BH₃⁷⁺ as a trapezoid, lowest π state: a lower bound from the local energy, built term by term

An electron moves around these fixed nuclei, with positions (x, y, z) in bohr:
  1: charge 5 at (−0.03, 0.03, 0)
  2: charge 1 at (−0.03, −1.97, 0)
  3: charge 1 at (1.71, 1.03, 0)
  4: charge 1 at (1.71, −2.97, 0)
E is the lowest level that is odd in z. In atomic units, without the constant repulsion between the nuclei, H = −∇²/2 + V, where V is the sum over the nuclei of −(charge)/(distance from the nucleus). The lowest such state is χ = z times a positive function, as it has no nodes beyond those that its symmetry forces. Since ∇²χ = 0, ∇²(χf) = χΔf, where Δf = ∇²f + 2∇χ·∇f/χ.
A variational calculation with many Gaussians gives E ≈ −4.3573 (computed). The task is to prove a lower bound without a basis set.

Terms that are alike share a coefficient, and are written as sums:
  Σ is over all the nuclei
  Σ_A is over nucleus 1
  Σ_B is over nucleus 2
  Σ_C is over nucleus 3
  Σ_D is over nucleus 4
  Σ_K is over the pair (1, 2), 2.0 apart
  Σ_L is over the pair (1, 3), 2.0 apart
  Σ_M is over the pair (2, 4), 2.0 apart
  Σ_N is over the pair (3, 4), 4.0 apart
Inside a sum, a is the electron's distance from the first nucleus and b from the second. So |∇a| = 1 and Δa = 4/a, and c = ∇a·∇b is the cosine of the angle between the directions to the two nuclei. Also r² = x² + y² + z².

The local energy of φ = χ exp(−S) is
  W = Hφ/φ = V + ΔS/2 − |∇S|²/2.
For any state ψ of this symmetry, integration by parts gives ⟨ψ|H − W|ψ⟩ = ∫|∇ψ − ψ∇φ/φ|²/2 ≥ 0, so E ≥ inf W (Barta's inequality). Here S must be finite inside the region. It may have cusps, but no kink across a surface, which would add a delta function to W. W is concave in the coefficients of S, so optimizing them is a convex problem with one constraint for each configuration, and only a few constraints are active. Adding a multiple of f to S changes W at the rate Δf/2 − ∇S·∇f. It can raise the best bound by at most its coefficient times the sum of these rates, weighted by the active constraints' Lagrange multipliers. Limits are for ε → 0⁺. Where W diverges, the constraint is that its leading coefficient is not negative, and the rates are those of that coefficient. The rates use the printed coefficients. Multipliers and optimized values are only computed. The multipliers add up to 1, apart from those where W diverges, and negligible ones are left out. “Proved” means that W ≥ the bound was verified for all configurations by interval arithmetic on boxes, with 1/r as a coordinate far away, and with each pole bounded through its coefficient. Proved bounds are rounded down, and the gaps and their percentages come from the bounds and E as printed.

Start with S = α Σ_A(a) + β Σ_B(a) + γ Σ_C(a) + δ Σ_D(a), a product of orbitals on all the nuclei. W's poles at the nuclei must not be negative, so α ≥ 5/2, β ≥ 1/2, γ ≥ 1/2 and δ ≥ 1/2. But far away all the ∇a are parallel, so |∇S|² tends to at least 16, and the best bound is only −8. S needs each cusp only near its own nucleus.

Each new term comes from a scan of simple ones, with additive constants sized from the variational calculation. Every candidate in turn is added, with all the coefficients roughly optimized, and one is picked by how close its bound comes to the computed E, with a penalty for a long formula. The other candidates shown are sampled afterwards, favouring those that gain, but leaving out any that beat it or nearly tie. Pairs of the candidates shown are tried too, though some may be skipped. A pair is kept only if it looks clearly better than those tried that include the term picked and have no tiny coefficient. The search also tries dropping a term that it added earlier, or changing any additive constant in it. These tries are reported only when they are adopted.

Round 1. About 410 candidates are tried for a term ηf, including these:
  f = ln(0.5 + r²), Δf = 10/(0.5 + r²) − 4r²/(0.5 + r²)².
  f = Σ_K(1/(a² + b²)), Δf = Σ_K(−20/(a² + b²)² + 8a²/(a² + b²)³ + 8b²/(a² + b²)³ + 16abc/(a² + b²)³).
  f = ln(2 + r²), Δf = 10/(2 + r²) − 4r²/(2 + r²)².
  f = ln(5 Σ_A(exp(−1.2a)) + Σ_B(exp(−1.2a)) + Σ_C(exp(−1.2a)) + Σ_D(exp(−1.2a))).
  f = Σ_M(ab/(a + b)), Δf = Σ_M(4a/(b(a + b)) + 4b/(a(a + b)) + 2c/(a + b) − 2a(3 + c)/(a + b)² − 2b(3 + c)/(a + b)² + 4ab(1 + c)/(a + b)³).
  f = ln(Σ(exp(−1.2a))), for which, with m for the sum, ∇m = Σ((−1.2 exp(−1.2a))∇a), Δm = Σ((1.44 − 4.8/a) exp(−1.2a)) and Δf = Δm/m − |∇m|²/m².
With all the coefficients optimized again:
  f | best η | bound
  ln(0.5 + r²) | no gain (meaning under about 1% of what is left to gain)
  Σ_K(1/(a² + b²)) | no gain
  ln(2 + r²) | no gain
  ln(5 Σ_A(exp(−1.2a)) + Σ_B(exp(−1.2a)) + Σ_C(exp(−1.2a)) + Σ_D(exp(−1.2a))) | −0.68 | −4.41
  Σ_M(ab/(a + b)) | 1.2 | −6.45
  ln(Σ(exp(−1.2a))) | −0.51 | −4.46
Keep ln(5 Σ_A(exp(−1.2a)) + Σ_B(exp(−1.2a)) + Σ_C(exp(−1.2a)) + Σ_D(exp(−1.2a))), so that S = α Σ_A(a) + β Σ_B(a) + γ Σ_C(a) + δ Σ_D(a) + η ln(5 Σ_A(exp(−1.2a)) + Σ_B(exp(−1.2a)) + Σ_C(exp(−1.2a)) + Σ_D(exp(−1.2a))).
With η = −0.7, δ = 0.05, γ = 0.04, β = 0.023 and α = 1.727, E ≥ −4.407 is proved, which leaves a gap of 0.050 to the computed E.
At the optimum, the active constraints are:
  (1) (0.8, −0.4, 0.6), 1.1 from nucleus 1: multiplier 0.42
  (2) (−0.38, 0.49, 0), 0.58 from nucleus 1: multiplier 0.39
  (3) (−0.66, −0.57, 0), 0.87 from nucleus 1: multiplier 0.19

Round 2. About 410 candidates are tried for a term ζf, including these:
  f = ln(Σ_A(exp(−2a)) + Σ_B(exp(−2a)) + Σ_C(exp(−2a)) + 2 Σ_D(exp(−2a))).
  f = y/(2 + r²)², Δf = 24r²y/(2 + r²)⁴ − 28y/(2 + r²)³.
  f = ln(Σ_A(exp(−2.5a)) + 0.7 Σ_B(exp(−2.5a)) + Σ_C(exp(−2.5a)) + Σ_D(exp(−2.5a))).
  f = Σ_N(ln(a² + b²)), Δf = Σ_N(20/(a² + b²) − 4a²/(a² + b²)² − 4b²/(a² + b²)² − 8abc/(a² + b²)²).
  f = ln(0.2 + r²), Δf = 10/(0.2 + r²) − 4r²/(0.2 + r²)².
  f = (x³ − 3xy²)/(2 + r²)³, Δf = −66x³/(2 + r²)⁴ + 198xy²/(2 + r²)⁴ + 48r²x³/(2 + r²)⁵ − 144r²xy²/(2 + r²)⁵.
With all the coefficients optimized again:
  f | rates at (1), (2), (3) | weighted sum | best ζ | bound
  ln(Σ_A(exp(−2a)) + Σ_B(exp(−2a)) + Σ_C(exp(−2a)) + 2 Σ_D(exp(−2a))) | 1.3, −1.4, 0.43 | 0.082 | 0.12 | −4.398
  y/(2 + r²)² | 0.079, −0.57, 0.26 | −0.14 | −0.11 | −4.400
  ln(Σ_A(exp(−2.5a)) + 0.7 Σ_B(exp(−2.5a)) + Σ_C(exp(−2.5a)) + Σ_D(exp(−2.5a))) | 1.9, −1.9, 0.75 | 0.20 | 0.041 | −4.399
  Σ_N(ln(a² + b²)) | 1.3, −0.87, −0.41 | 0.13 | 0.044 | −4.402
  ln(0.2 + r²) | −1.4, 0.71, −0.99 | −0.50 | −0.052 | −4.387
  (x³ − 3xy²)/(2 + r²)³ | −0.038, −0.34, −0.22 | −0.19 | −0.0085 | −4.405
Keep ln(0.2 + r²), so that S = α Σ_A(a) + β Σ_B(a) + γ Σ_C(a) + δ Σ_D(a) + η ln(5 Σ_A(exp(−1.2a)) + Σ_B(exp(−1.2a)) + Σ_C(exp(−1.2a)) + Σ_D(exp(−1.2a))) + ζ ln(0.2 + r²).
With ζ = −0.05, η = −0.8, δ = 0.073, γ = 0.025, β = 0 and α = 1.716, E ≥ −4.388 is proved, which leaves a gap of 0.031.
At the optimum, the active constraints are:
  (1) (0.7, −0.2, 1.1), 1.3 from nucleus 1: multiplier 0.49
  (2) (−0.05, 0.47, 0), 0.44 from nucleus 1: multiplier 0.23
  (3) (−0.76, −0.64, 0), 0.99 from nucleus 1: multiplier 0.21
  (4) (−0.34, −0.24, 0), 0.41 from nucleus 1: multiplier 0.07

Round 3. About 400 candidates are tried for a term κf, including these:
  f = Σ_K(1/(a² + b²)).
  f = ln(Σ_A(exp(−3a)) + Σ_B(exp(−3a)) + 1.5 Σ_C(exp(−3a)) + Σ_D(exp(−3a))).
  f = ln(2 Σ_A(exp(−2a)) + Σ_B(exp(−2a)) + Σ_C(exp(−2a)) + Σ_D(exp(−2a))).
  f = Σ_N((a − b)²/(a + b)²), Δf = Σ_N(8(a − b)/(a(a + b)²) − 8(a − b)/(b(a + b)²) + 4(1 − c)/(a + b)² − 8(a − b)²/(a(a + b)³) − 8(a − b)²/(b(a + b)³) + 12(1 + c)(a − b)²/(a + b)⁴).
  f = Σ_K(ln(a² + b²)), Δf = Σ_K(20/(a² + b²) − 4a²/(a² + b²)² − 4b²/(a² + b²)² − 8abc/(a² + b²)²).
The rates are left out, because not all their weighted sums are reliable.
With all the coefficients optimized again:
  f | best κ | bound
  Σ_K(1/(a² + b²)) | no gain
  ln(Σ_A(exp(−3a)) + Σ_B(exp(−3a)) + 1.5 Σ_C(exp(−3a)) + Σ_D(exp(−3a))) | 0.021 | −4.3807
  ln(2 Σ_A(exp(−2a)) + Σ_B(exp(−2a)) + Σ_C(exp(−2a)) + Σ_D(exp(−2a))) | 0.14 | −4.3778
  Σ_N((a − b)²/(a + b)²) | no gain
  Σ_K(ln(a² + b²)) | −0.0064 | −4.3867
Keep ln(2 Σ_A(exp(−2a)) + Σ_B(exp(−2a)) + Σ_C(exp(−2a)) + Σ_D(exp(−2a))), so that S = α Σ_A(a) + β Σ_B(a) + γ Σ_C(a) + δ Σ_D(a) + η ln(5 Σ_A(exp(−1.2a)) + Σ_B(exp(−1.2a)) + Σ_C(exp(−1.2a)) + Σ_D(exp(−1.2a))) + ζ ln(0.2 + r²) + κ ln(2 Σ_A(exp(−2a)) + Σ_B(exp(−2a)) + Σ_C(exp(−2a)) + Σ_D(exp(−2a))).
With κ = 0.14, ζ = −0.05, η = −1.16, δ = 0.072, γ = 0.017, β = −0.008 and α = 1.582, E ≥ −4.379 is proved, which leaves a gap of 0.022.
At the optimum, the active constraints are:
  (1) (0.46, −0.06, 1.1), 1.2 from nucleus 1: multiplier 0.61
  (2) (−0.4, −0.2, 0), 0.44 from nucleus 1: multiplier 0.16
  (3) (−0.1, 0.5, 0), 0.48 from nucleus 1: multiplier 0.15
  (4) (−0.7, −1.2, 0), 1.0 from nucleus 2: multiplier 0.06
  (5) (0.1, 0, 0.4), 0.42 from nucleus 1: multiplier 0.02

Round 4. About 400 candidates are tried for a term νf, including these:
  f = Σ_N(ln(2 + ab)), Δf = Σ_N(4a/(b(2 + ab)) + 4b/(a(2 + ab)) + 2c/(2 + ab) − a²/(2 + ab)² − b²/(2 + ab)² − 2abc/(2 + ab)²).
  f = ln(Σ(a)), for which, with m for the sum, ∇m = Σ((1)∇a), Δm = Σ(4/a) and Δf = Δm/m − |∇m|²/m².
  f = Σ_N(ln(a + b)), Δf = Σ_N(4/(a(a + b)) + 4/(b(a + b)) − 2(1 + c)/(a + b)²).
Two more from the sample are left out, because their weighted sums of rates are unreliable.
With all the coefficients optimized again:
  f | rates at (1), (2), (3), (4), (5) | weighted sum | best ν | bound
  Σ_N(ln(2 + ab)) | 0.045, −0.60, 0.061, −0.30, 0.48 | −0.068 | −0.067 | −4.3754
  ln(Σ(a)) | −0.13, 0.25, −0.15, 0.021, 0.56 | −0.049 | −0.16 | −4.3730
  Σ_N(ln(a + b)) | 0.059, −0.28, −0.14, −0.19, 0.30 | −0.035 | −0.091 | −4.3759
Keep ln(Σ(a)), so that S = α Σ_A(a) + β Σ_B(a) + γ Σ_C(a) + δ Σ_D(a) + η ln(5 Σ_A(exp(−1.2a)) + Σ_B(exp(−1.2a)) + Σ_C(exp(−1.2a)) + Σ_D(exp(−1.2a))) + ζ ln(0.2 + r²) + κ ln(2 Σ_A(exp(−2a)) + Σ_B(exp(−2a)) + Σ_C(exp(−2a)) + Σ_D(exp(−2a))) + ν ln(Σ(a)).
With ν = −0.16, κ = 0.12, ζ = −0.04, η = −1.06, δ = 0.083, γ = 0.045, β = 0.0213 and α = 1.653, E ≥ −4.3738 is proved, which leaves a gap of 0.017.
At the optimum, the active constraints are:
  (1) (0.5, −0.2, 1), 1.2 from nucleus 1: multiplier 0.44
  (2) (−0.42, 0.36, 0), 0.51 from nucleus 1: multiplier 0.18
  (3) (−0.32, 0.94, 0), 0.96 from nucleus 1: multiplier 0.17
  (4) (0.2, −0.3, 0), 0.40 from nucleus 1: multiplier 0.11
  (5) (−0.63, −1.15, 0), 1.0 from nucleus 2: multiplier 0.07
  (6) (−0.9, −0.5, 0), 1.0 from nucleus 1: multiplier 0.03

Round 5. About 400 candidates are tried for a term τf, including these:
  f = z²/(2 + r²)², Δf = 6/(2 + r²)² − 36z²/(2 + r²)³ + 24r²z²/(2 + r²)⁴.
  f = Σ_L(ln(0.2 + (a − b)²)), Δf = Σ_L(8(a − b)/(a(0.2 + (a − b)²)) − 8(a − b)/(b(0.2 + (a − b)²)) + 4(1 − c)/(0.2 + (a − b)²) + 8(a − b)²(c − 1)/(0.2 + (a − b)²)²).
  f = Σ_L(a/(3 + b)), Δf = Σ_L(4/(a(3 + b)) − 4a/(b(3 + b)²) − 2c/(3 + b)² + 2a/(3 + b)³).
  f = z²/√(0.2 + r²), Δf = −9z²/((0.2 + r²)√(0.2 + r²)) + 3r²z²/((0.2 + r²)²√(0.2 + r²)) + 6/√(0.2 + r²).
  f = y²/(2 + r²)², Δf = 2/(2 + r²)² − 36y²/(2 + r²)³ + 24r²y²/(2 + r²)⁴.
  f = xy/(2 + r²)², Δf = 24r²xy/(2 + r²)⁴ − 36xy/(2 + r²)³.
One more from the sample is left out, because its weighted sum of rates is unreliable.
With all the coefficients optimized again:
  f | rates at (1), (2), (3), (4), (5), (6) | weighted sum | best τ | bound
  z²/(2 + r²)² | −0.19, 0.56, 0.34, 0.66, 0.22, 0.32 | 0.17 | 0.023 | −4.3702
  Σ_L(ln(0.2 + (a − b)²)) | 1.0, −2.2, 0.44, −2.7, −0.86, −1.2 | −0.27 | −0.0010 | −4.3728
  Σ_L(a/(3 + b)) | −0.17, 0.24, −0.12, 0.50, −0.098, −0.069 | −0.0059 | −0.056 | −4.3728
  z²/√(0.2 + r²) | −1.4, 4.2, 2.8, 5.2, 2.2, 2.7 | 1.4 | 0.0029 | −4.3700
  y²/(2 + r²)² | 0.074, −0.15, −0.53, −0.17, −0.26, −0.051 | −0.12 | −0.014 | −4.3723
  xy/(2 + r²)² | 0.045, 0.40, 0.22, 0.26, −0.20, −0.29 | 0.14 | 0.041 | −4.3707
Keep z²/√(0.2 + r²), so that S = α Σ_A(a) + β Σ_B(a) + γ Σ_C(a) + δ Σ_D(a) + η ln(5 Σ_A(exp(−1.2a)) + Σ_B(exp(−1.2a)) + Σ_C(exp(−1.2a)) + Σ_D(exp(−1.2a))) + ζ ln(0.2 + r²) + κ ln(2 Σ_A(exp(−2a)) + Σ_B(exp(−2a)) + Σ_C(exp(−2a)) + Σ_D(exp(−2a))) + ν ln(Σ(a)) + τz²/√(0.2 + r²).
With τ = 0.003, ν = −0.24, κ = 0.08, ζ = −0.036, η = −0.91, δ = 0.095, γ = 0.057, β = 0.0324 and α = 1.741, E ≥ −4.3702 is proved, which leaves a gap of 0.013.
At the optimum, the active constraints are:
  (1) (0.41, −0.13, 1.08), 1.2 from nucleus 1: multiplier 0.43
  (2) (−0.17, 0.05, 0.42), 0.44 from nucleus 1: multiplier 0.26
  (3) (−0.3, 1.1, 0), 1.1 from nucleus 1: multiplier 0.19
  (4) (0.2, −1.1, 0), 0.90 from nucleus 2: multiplier 0.07
  (5) (0.8, −0.5, 0), 0.98 from nucleus 1: multiplier 0.03
  (6) (0.2, −0.3, 0), 0.40 from nucleus 1: multiplier 0.02

Round 6. About 390 candidates are tried for a term ξf, including these:
  f = y²/(2 + r²)².
  f = y/√(2 + r²), Δf = 3r²y/((2 + r²)²√(2 + r²)) − 7y/((2 + r²)√(2 + r²)).
  f = Σ_N(ln(2 + ab)).
  f = Σ_C(ln(0.3 + a)), Δf = Σ_C(4/(a(0.3 + a)) − 1/(0.3 + a)²).
With all the coefficients optimized again:
  f | rates at (1), (2), (3), (4), (5), (6) | weighted sum | best ξ | bound
  y²/(2 + r²)² | 0.082, 0.20, −0.46, −0.48, −0.085, −0.17 | −0.040 | −0.0085 | −4.3698
  y/√(2 + r²) | 0.15, −0.15, −1.4, 1.3, 0.82, 1.6 | −0.093 | −0.019 | −4.3692
  Σ_N(ln(2 + ab)) | 0.036, −0.24, −0.42, 0.56, 0.98, 0.91 | −0.040 | −0.063 | −4.3672
  Σ_C(ln(0.3 + a)) | −0.042, −0.17, −0.022, −0.31, 0.40, 0.21 | −0.072 | −0.031 | −4.3681
Keep Σ_N(ln(2 + ab)), so that S = α Σ_A(a) + β Σ_B(a) + γ Σ_C(a) + δ Σ_D(a) + η ln(5 Σ_A(exp(−1.2a)) + Σ_B(exp(−1.2a)) + Σ_C(exp(−1.2a)) + Σ_D(exp(−1.2a))) + ζ ln(0.2 + r²) + κ ln(2 Σ_A(exp(−2a)) + Σ_B(exp(−2a)) + Σ_C(exp(−2a)) + Σ_D(exp(−2a))) + ν ln(Σ(a)) + τz²/√(0.2 + r²) + ξ Σ_N(ln(2 + ab)).
With ξ = −0.063, τ = 0.003, ν = −0.21, κ = 0.1, ζ = −0.036, η = −0.99, δ = 0.102, γ = 0.0754, β = 0.0307 and α = 1.685, E ≥ −4.3676 is proved, which leaves a gap of 0.010.

In all, S = 1.685 Σ_A(a) + 0.0307 Σ_B(a) + 0.0754 Σ_C(a) + 0.102 Σ_D(a) − 0.99 ln(5 Σ_A(exp(−1.2a)) + Σ_B(exp(−1.2a)) + Σ_C(exp(−1.2a)) + Σ_D(exp(−1.2a))) − 0.036 ln(0.2 + r²) + 0.1 ln(2 Σ_A(exp(−2a)) + Σ_B(exp(−2a)) + Σ_C(exp(−2a)) + Σ_D(exp(−2a))) − 0.21 ln(Σ(a)) + 0.003z²/√(0.2 + r²) − 0.063 Σ_N(ln(2 + ab))
gives E ≥ −4.3676. The gap is 0.24% of the binding energy, −E.